Adsorbed layer on the square lattice, with a hard core, V₂, V₄ and V₅

The infinite square lattice consists of the integer points (x, y), with metric R² = x² + y². Each site has an occupation n = 0 or 1, and H = Σ V nᵢnⱼ, counting each pair once, with couplings labelled by symmetry class. No two particles may form a pair of class 1. The particles model adatoms on the hollow sites of an fcc(100) face, ignoring any lower symmetry of the substrate.

class | R² | example | pairs per site
1 | 1 | (0,0) to (1,0) | 2
2 | 2 | (0,0) to (1,1) | 2
4 | 5 | (0,0) to (2,1) | 4
5 | 8 | (0,0) to (2,2) | 2

Bound the least energy per site E₀ at each coverage θ from 0 to close packing, for (V₂, V₄, V₅) = (3, 1, −1), (12, 8, 3), (3, 1, 3), (4, 3, 2), (20, −7, 5), (12, −3, 1), (−12, −8, 5), (−5, −2, 1) and (6, 4, 5).

With spatial averages θ = ⟨n⟩ and P = ⟨nᵢnⱼ⟩, the energy per site is E = 2V₂P₂ + 4V₄P₄ + 2V₅P₅. An inequality that holds in every state of a small cluster can be averaged over all the cluster's symmetry images. That makes it a linear constraint on these moments in any configuration, periodic or not. Below, a, b, c, … are the values on a cluster's sites, in order, and brackets give the classes of their pairs. Coexisting domains of two structures attain the chord between their points (θ, E). Kanamori's method proves a chord to be E₀ by writing E minus the chord as a sum of nonnegative terms.

For (3, 1, −1), E = 6P₂ + 4P₄ − 2P₅. A search of periodic cells suggests these structures, with moments (θ, P₂, P₄, P₅):
I: the empty lattice; (0, 0, 0, 0); E = 0
II: particles only at (0,0), with periods (2,0), (0,2) (4-site 2×2 cell); (1/4, 0, 0, 1/4); E = −1/2
III: particles only where x + y ≡ 0 mod 2 (2-site √2×√2 cell); (1/2, 1/2, 0, 1/2); E = 2

On the pair a (0,0), b (2,2) [in class 5], L₁ = ⟨a(1−b)⟩ = θ − P₅ ≥ 0.
Chord I–II is exact, as E + 2θ = 2L₁ + 6P₂ + 4P₄ ≥ 0.
On the square a (0,0), b (1,0), c (0,1), d (1,1) [ab, ac, bd, cd excluded; ad, bc in class 2], the integer N = a+b+c+d has ⟨N⟩ = 4θ and ⟨N²⟩ = 4θ + 4P₂, so (N−1)(N−2) ≥ 0 gives L₂ = 1 − 4θ + 2P₂ ≥ 0.
Chord II–III is exact, as E − (10θ − 3) = 2L₁ + 3L₂ + 4P₄ ≥ 0.
On (0,0), (1,0) [excluded], L₃ = ⟨(1−a)(1−b)⟩ = 1 − 2θ ≥ 0.
Also 1/2 − θ = (1/2)L₃, so III is close-packed.

So at chemical potential μ the ground state has θ = 1/4 for −2 < μ < 10. A linear program at fixed θ also bounds E₀, starting from the range that the one-site moment leaves each term alone (Fréchet's inequalities). The table gives its bound at the θ of II and III as larger clusters are admitted, and the worst gap there, relative to |E| = 2 of III.

θ | 1/4 | 1/2 | gap
each term alone (Fréchet) | −1/2 | −1 | 150%
plus L on ≤ 2 sites | −1/2 | −1 | 150%
plus L on ≤ 4 sites | −1/2 | 2 | 0

For (12, 8, 3), E = 24P₂ + 32P₄ + 6P₅. The candidates are:
I: θ = 0, E = 0
IV: particles only where 3x + y ≡ 0 mod 6 (6-site cell); (1/6, 0, 0, 0); E = 0
II: θ = 1/4, E = 3/2
V: particles only where 3x + y ≡ 0, 2 mod 6 (6-site cell); (1/3, 1/6, 0, 1/6); E = 5
III: θ = 1/2, E = 15

Chord I–IV is exact, as E = 24P₂ + 32P₄ + 6P₅ ≥ 0.
On a (−1,−1), b (2,−1), c (−1,0), d (0,0), e (1,0), f (2,0), g (0,1), k (1,1), add these lines, whose means follow the arrows:
  −(a + b + d + e + g + k) → −6θ
  ad + be + dk + eg → 4P₂
  ae + ag + bd + bk + ck + fg → 6P₄
  ak + bg → 2P₅
  ab − cf → 0, in a further class 6, with R² = 9
Over 51 allowed states the least sum is −1, so L₄ = 1 − 6θ + 4P₂ + 6P₄ + 2P₅ ≥ 0.
Chord IV–II is exact, as E − (18θ − 3) = 3L₄ + 12P₂ + 14P₄ ≥ 0.
Chord II–V is exact, as E − (42θ − 9) = 6L₂ + 3L₄ + 14P₄ ≥ 0.
On a (0,0), b (1,0), c (0,1), d (2,2) [ab, ac excluded; bc in 2; bd, cd in 4; ad in 5], N = a+b+c+d has ⟨N⟩ = 4θ and ⟨N²⟩ = 4θ + 2P₂ + 4P₄ + 2P₅, so (N−1)(N−2) ≥ 0 gives L₅ = 1 − 4θ + P₂ + 2P₄ + P₅ ≥ 0.
Chord V–III is exact, as E − (60θ − 15) = 9L₂ + 6L₅ + 20P₄ ≥ 0.
So θ = 1/6 for 0 < μ < 18, θ = 1/4 for 18 < μ < 42 and θ = 1/3 for 42 < μ < 60. At θ = 1/2 the linear program's bound, with Fréchet's inequalities always kept, drops from 15 to 11 without L₂ and 12 without L₅. No other single L matters there.

For (3, 1, 3), E = 6P₂ + 4P₄ + 6P₅. The candidates are:
I: θ = 0, E = 0
IV: θ = 1/6, E = 0
VI: particles only where 2x + y ≡ 0 mod 4 (4-site cell); (1/4, 0, 1/8, 0); E = 1/2
VII: particles only where 3x + 2y ≡ 0, 1 mod 6 (6-site cell); (1/3, 1/6, 1/12, 0); E = 4/3
III: θ = 1/2, E = 6

Chord I–IV is exact, as E = 6P₂ + 4P₄ + 6P₅ ≥ 0.
On a (0,0), b (1,0), c (2,0), d (0,1), e (1,1), f (2,1), g (0,2), k (1,2), add:
  a − (b + c + d + e + f + g + k) → −6θ
  bd + bf + ce + dk + eg + fk → 6P₂
  bg + cd + ck + fg → 4P₄
  2cg → 2P₅
  bk + df − (ac + ag) → 0, in a further class 3, with R² = 4
Over 42 allowed states the least sum is −1, so L₆ = 1 − 6θ + 6P₂ + 4P₄ + 2P₅ ≥ 0.
Chord IV–VI is exact, as E − (6θ − 1) = L₆ + 4P₅ ≥ 0.
On a (1,0), b (2,0), c (0,1), d (1,1), e (0,2) [ab, ad, cd, ce excluded; ac, bd, de in 2; ae, bc in 4; be in 5], N = a+b+c+d+e has ⟨N⟩ = 5θ and ⟨N²⟩ = 5θ + 6P₂ + 4P₄ + 2P₅, so (N−1)(N−2) ≥ 0 gives L₇ = 1 − 5θ + 3P₂ + 2P₄ + P₅ ≥ 0.
Chord VI–VII is exact, as E − (10θ − 2) = 2L₇ + 4P₅ ≥ 0.
On (0,0), (1,1), (2,2) [ab, bc in 2; ac in 5], (a−b+c)(a−b+c−1) ≥ 0 gives L₈ = θ − 2P₂ + P₅ ≥ 0.
Chord VII–III is exact, as E − (28θ − 8) = 6L₂ + 2L₅ + 4L₈ ≥ 0.
So θ = 1/6 for 0 < μ < 6, θ = 1/4 for 6 < μ < 10 and θ = 1/3 for 10 < μ < 28. At θ = 1/2 the linear program's bound drops from 6 to 3 without L₂ and 4 without L₈. No other single L matters there.

For (4, 3, 2), E = 8P₂ + 12P₄ + 4P₅. The candidates are:
I: θ = 0, E = 0
IV: θ = 1/6, E = 0
V: θ = 1/3, E = 2
III: θ = 1/2, E = 6

Chord I–IV is exact, as E = 8P₂ + 12P₄ + 4P₅ ≥ 0.
Chord IV–V is exact, as E − (12θ − 2) = 2L₄ ≥ 0.
Chord V–III is exact, as E − (24θ − 6) = 2L₂ + 4L₅ + 4P₄ ≥ 0.
So θ = 1/6 for 0 < μ < 12 and θ = 1/3 for 12 < μ < 24. At θ = 1/2 the linear program's bound drops from 6 to 11/2 without L₂. No other single L matters there.

For (20, −7, 5), E = 40P₂ − 28P₄ + 10P₅. The candidates are:
I: θ = 0, E = 0
VI: θ = 1/4, E = −7/2
VIII: particles only where 2x − y ≡ 0, 3 mod 7 (7-site cell); (2/7, 1/14, 1/7, 0); E = −8/7
IX: particles only where 3x + 2y ≡ 0, 1, 5, 6 mod 12 (12-site cell); (1/3, 1/6, 1/8, 0); E = 19/6
X: particles only where x − y ≡ 0, 2 mod 5 (5-site cell); (2/5, 3/10, 1/10, 1/5); E = 56/5
III: θ = 1/2, E = 25

On a (−1,−1), b (0,0), c (1,0), d (0,1) [bc, bd excluded; ab, cd in 2; ac, ad in 4], N = b+c+d−a has ⟨N⟩ = 2θ and ⟨N²⟩ = 4θ − 4P₄, so N(N−1) ≥ 0 gives L₉ = θ − 2P₄ ≥ 0.
Chord I–VI is exact, as E + 14θ = 14L₉ + 40P₂ + 10P₅ ≥ 0.
Chord VI–VIII is exact, as E − (66θ − 20) = 20L₂ + 14L₉ + 10P₅ ≥ 0.
On a (0,0), b (1,0), c (2,0), d (0,1), e (1,1), f (2,1), g (0,2), k (1,2), l (2,2), add:
  b + d + e + f + k → 5θ
  −(ae + ce + eg + el) → −4P₂
  −(af + ak + bg + bl + cd + ck + dl + fg) → −8P₄
  al + cg → 2P₅
  ac + ag + cl + gl − 2(bk + df) → 0, in class 3
Over 63 allowed states the least sum is 0, so L₁₀ = 5θ − 4P₂ − 8P₄ + 2P₅ ≥ 0.
Chord VIII–IX is exact, as E − ((181/2)θ − 27) = 27L₂ + (7/2)L₁₀ + 3P₅ ≥ 0.
On the sites of L₁₀, add:
  3e + b + d + f + k → 7θ
  −2(ae + ce + eg + el) → −8P₂
  −(af + ak + bg + bl + cd + ck + dl + fg) → −8P₄
  al + cg → 2P₅
  ac + ag + cl + gl − 2(bk + df) → 0, in class 3
Over 63 allowed states the least sum is 0, so L₁₁ = 7θ − 8P₂ − 8P₄ + 2P₅ ≥ 0.
Chord IX–X is exact, as E − ((241/2)θ − 37) = 37L₂ + 3L₈ + (7/2)L₁₁ ≥ 0.
On (0,0), (1,0), (2,1) [ab excluded; bc in 2; ac in 4], (a+b−c)(a+b−c−1) ≥ 0 gives L₁₂ = θ − P₂ − P₄ ≥ 0.
Chord X–III is exact, as E − (138θ − 44) = 44L₂ + 10L₈ + 28L₁₂ ≥ 0.
So θ = 1/4 for −14 < μ < 66, θ = 2/7 for 66 < μ < 181/2, θ = 1/3 for 181/2 < μ < 241/2 and θ = 2/5 for 241/2 < μ < 138. At θ = 1/2 the linear program's bound drops from 25 to 14/3 without L₂ and 93/4 without L₁₂. No other single L matters there.

For (12, −3, 1), E = 24P₂ − 12P₄ + 2P₅. The candidates are:
I: θ = 0, E = 0
VI: θ = 1/4, E = −3/2
VIII: θ = 2/7, E = 0
XI: particles only where x − y ≡ 0 mod 3 (3-site cell); (1/3, 1/6, 1/6, 1/6); E = 7/3
X: θ = 2/5, E = 32/5
III: θ = 1/2, E = 13

Chord I–VI is exact, as E + 6θ = 6L₉ + 24P₂ + 2P₅ ≥ 0.
Chord VI–VIII is exact, as E − (42θ − 12) = 12L₂ + 6L₉ + 2P₅ ≥ 0.
Chord VIII–XI is exact, as E − (49θ − 14) = 14L₂ + 2L₉ + L₁₀ ≥ 0.
Chord XI–X is exact, as E − (61θ − 18) = 18L₂ + L₁₁ + 4L₁₂ ≥ 0.
Chord X–III is exact, as E − (66θ − 20) = 20L₂ + 2L₈ + 12L₁₂ ≥ 0.
So θ = 1/4 for −6 < μ < 42, θ = 2/7 for 42 < μ < 49, θ = 1/3 for 49 < μ < 61 and θ = 2/5 for 61 < μ < 66. At θ = 1/2 the linear program's bound drops from 13 to 2 without L₂ and 49/4 without L₁₂. No other single L matters there.

For (−12, −8, 5), E = −24P₂ − 32P₄ + 10P₅. The candidates are:
I: θ = 0, E = 0
IX: θ = 1/3, E = −8
X: θ = 2/5, E = −42/5
III: θ = 1/2, E = −7

Chord I–IX is exact, as E + 24θ = 2L₈ + 3L₁₀ + L₁₁ ≥ 0.
Chord IX–X is exact, as E − (−6θ − 6) = 6L₂ + 2L₈ + 4L₁₁ ≥ 0.
Chord X–III is exact, as E − (14θ − 14) = 14L₂ + 10L₈ + 32L₁₂ ≥ 0.
So θ = 1/3 for −24 < μ < −6 and θ = 2/5 for −6 < μ < 14. At θ = 2/5 the linear program's bound drops from −42/5 to −142/15 without L₂ and −128/15 without L₈. No other single L matters there.

For (−5, −2, 1), E = −10P₂ − 8P₄ + 2P₅. The candidates are:
I: θ = 0, E = 0
X: θ = 2/5, E = −17/5
III: θ = 1/2, E = −4

Chord I–X is exact, as E + (17/2)θ = L₈ + (1/2)L₁₁ + 4L₁₂ ≥ 0.
Chord X–III is exact, as E − (−6θ − 1) = L₂ + 2L₈ + 8L₁₂ ≥ 0.
So θ = 2/5 for −17/2 < μ < −6. At θ = 1/2 the linear program's bound drops from −4 to −9/2 without L₁₂. No other single L matters there.

For (6, 4, 5), E = 12P₂ + 16P₄ + 10P₅. The candidates are:
I: θ = 0, E = 0
IV: θ = 1/6, E = 0
XII: particles only where 4x + y ≡ 0, 3 mod 8 (8-site cell); (1/4, 1/8, 0, 0); E = 3/2
VII: θ = 1/3, E = 10/3
III: θ = 1/2, E = 11

Chord I–IV is exact, as E = 12P₂ + 16P₄ + 10P₅ ≥ 0.
On a (−1,−1), b (2,−1), c (−1,0), d (0,0), e (1,0), f (2,0), g (−1,1), k (0,1), l (1,1), m (2,1), o (0,2), p (1,2), add:
  −(a + b + c + d + e + f + o + p) − 2(k + l) → −12θ
  ad + be + ck + dl + ek + fl + kp + lo → 8P₂
  ae + ak + bd + bl + cl + co + fk + fp + gp + mo → 10P₄
  al + bk + cp + fo → 4P₅
  ab − gm → 0, in class 6
Over 303 allowed states the least sum is −2, so L₁₃ = 1 − 6θ + 4P₂ + 5P₄ + 2P₅ ≥ 0.
Chord IV–XII is exact, as E − (18θ − 3) = 3L₁₃ + P₄ + 4P₅ ≥ 0.
On a (0,−1), b (1,−1), c (2,−1), d (−1,0), e (0,0), f (1,0), g (2,0), k (3,0), l (−1,1), m (0,1), o (2,1), p (3,1), r (−1,2), s (0,2), t (1,2), u (2,2), v (3,2), w (0,3), β (1,3), γ (2,3), add:
  −(a + c + d + k + r + v + w + γ) − 2(b + l + p + β) − 3(e + g + s + u) − 4(f + m + o + t) → −44θ
  2(fm + fo + mt + ot) + af + be + bg + cf + dm + el + gp + ko + ls + mr + ov + pu + sβ + tw + tγ + uβ → 24P₂
  ag + al + bd + bk + bm + bo + ce + cp + ds + eo + er + et + fl + fp + fs + fu + gm + gt + gv + ku + lt + lw + mu + mβ + os + oβ + pt + pγ + rβ + sγ + uw + vβ → 32P₄
  2(eu + gs) + ao + bl + bp + cm + dt + fr + fv + kt + lβ + mγ + ow + pβ → 16P₅
Over 10,447 allowed states the least sum is −8, so L₁₄ = 2 − 11θ + 6P₂ + 8P₄ + 4P₅ ≥ 0.
Chord XII–VII is exact, as E − (22θ − 4) = 2L₁₄ + 2P₅ ≥ 0.
Chord VII–III is exact, as E − (46θ − 12) = 4L₂ + 8L₅ + 2L₈ ≥ 0.
So θ = 1/6 for 0 < μ < 18, θ = 1/4 for 18 < μ < 22 and θ = 1/3 for 22 < μ < 46. At θ = 1/2 the linear program's bound drops from 11 to 19/2 without L₂. No other single L matters there.

The searches whose results were kept took 2 s.